Weighted Anderson clusters for the spin-(3/2, 1) Heisenberg two-leg ladder

Each cell n ∈ ℤ has spins aₙ and bₙ of lengths 3/2 and 1 (ħ = 1), and

H = Σₙ [aₙ·aₙ₊₁ + bₙ·bₙ₊₁ + 1.5 aₙ·bₙ].

Bound the ground-state energy per cell, e, by sharing each coupling among its copies in a finite cluster, equally and then optimally.

Gaps and percentage ranges come from the printed, rounded bounds, and the ranges are rounded outwards (lower ends down, upper ends up).

If the translates of K add up to H, then e is at least K's lowest level. All bounds are verified and rounded outwards. On the consecutive sites a₁, b₁, a₂, b₂ (written a₁…b₂), equal shares give

K = a₁·a₂ + b₁·b₂ + (3/4) (a₁·b₁ + a₂·b₂).

For total spin 0, with a₁ + b₁ of length ½, 3/2 or 5/2, the matrix is [[−37/6, −5√2/3, 0], [−5√2/3, −227/60, −3√6/5], [0, −3√6/5, −23/10]]. The lowest sectors of K begin at −(35 + √721)/8 ≈ −7.7314 for total spin 0 (3 multiplets), −6.848 for 1 (7), −5.081 for 2 (8) and −2.434 for 3 (6). So e ≥ −7.732.

On a₁…a₃, equal shares give

K = (1/2) (a₁·a₂ + a₂·a₃) + b₁·b₂ + (3/4) (a₁·b₁ + a₂·b₂).

The lowest sectors of K begin at −6.215 for total spin ½ (15 multiplets), −7.0994 for 3/2 (24), −5.828 for 5/2 (24) and −3.986 for 7/2 (18). So e ≥ −7.100.

The lowest multiplet has ⟨a₁·a₂⟩ = −2.720 and ⟨a₂·a₃⟩ = −2.748; ⟨a₁·b₁⟩ = −2.04 and ⟨a₂·b₂⟩ = −1.90. To first order, moving part of a positive coupling to a copy with a higher mean raises the level. Optimizing and rounding gives

K = 0.5 a₁·a₂ + 0.5 a₂·a₃ + b₁·b₂ + 0.5 a₁·b₁ + a₂·b₂.

The lowest sectors of K begin at −6.224 for total spin ½, −7.0771 for 3/2, −5.965 for 5/2 and −4.270 for 7/2. So e ≥ −7.078. This cluster's −7.076 in the table below uses the shares before rounding.

Matrix-product states of bond dimension χ give e ≤ −6.235 (χ = 2), −6.541 (χ = 4), −6.619 (χ = 8), −6.644 (χ = 16), −6.651 (χ = 32) and −6.652 (χ = 48). For 7 of the 10 clusters tried, picked by their results, the table has the lower bound with equal shares, that level's total spin, and the bound with optimized shares. A gap is the distance to −6.652 as a fraction of |e| ≈ 6.652.

cluster | spins | states | equal shares | total spin | gap | optimized | gap | time
a₁…b₂ | 4 | 144 | −7.732 | 0 | 16% | −7.732 | 16% | 0.02 s
a₁…a₃ | 5 | 576 | −7.100 | 3/2 | 6.7% | −7.076 | 6.4% | 0.05 s
a₁…b₃ | 6 | 1728 | −7.084 | ½ | 6.5% | −6.957 | 4.6% | 0.1 s
b₁…a₄ | 6 | 1728 | −6.899 | 5/2 | 3.7% | −6.894 | 3.6% | 0.1 s
a₁…a₄ | 7 | 6912 | −6.959 | 1 | 4.6% | −6.863 | 3.2% | 0.3 s
a₁…b₄ | 8 | 20736 | −7.008 | 0 | 5.4% | −6.844 | 2.9% | 2 s
b₁…a₅ | 8 | 20736 | −6.926 | 0 | 4.1% | −6.860 | 3.1% | 1 s

So −6.844 ≤ e ≤ −6.652. The lower bound comes from the row a₁…b₄, whose shares are listed below. On a₁…b₃ optimizing gains 0.127. With the rest kept equal, reweighting aₙ·aₙ₊₁ and bₙ·bₙ₊₁ alone recovers under 0.1% of the unrounded gain; aₙ·bₙ alone, over 99.9%.

On a₁…b₄, the rounded shares below, listed from left to right, prove e ≥ −6.844. At the optimum, some state of the lowest level gives all copies of a term one mean. The means are uncertified.

term | copies' means at equal shares | new shares | common mean at the optimum | trial state
aₙ·aₙ₊₁ | −2.85, −2.49, −2.85 | 0.26, 0.5, 0.24 | −2.643 | −2.513
bₙ·bₙ₊₁ | −1.24, −1.18, −1.24 | 0.26, 0.5, 0.24 | −1.164 | −1.109
aₙ·bₙ | −2.18, −1.89, −1.89, −2.18 | 0.04, 0.74, 0.7, 0.02 | −2.024 | −2.020

The classical energy is −5.5, so fluctuations deepen it by 20.9 to 24.5%. Linear spin-wave theory gives −6.5830, above [−6.844, −6.652].

With coupling J on aₙ·bₙ, the cluster a₁…a₃ has these rounded best shares. The upper bounds use χ ≤ 16.

J | equal-share bound | shares of aₙ·aₙ₊₁ | aₙ·bₙ | e ≥ | e ≤
0.375 | −5.224 | 0.5, 0.5 | 0.1, 0.275 | −5.216 | −4.616
0.75 | −5.741 | 0.5, 0.5 | 0.2, 0.55 | −5.724 | −5.222
2.25 | −8.648 | 0.5, 0.5 | 0.75, 1.5 | −8.623 | −8.222
3 | −10.297 | 0.5, 0.5 | 1, 2 | −10.270 | −9.890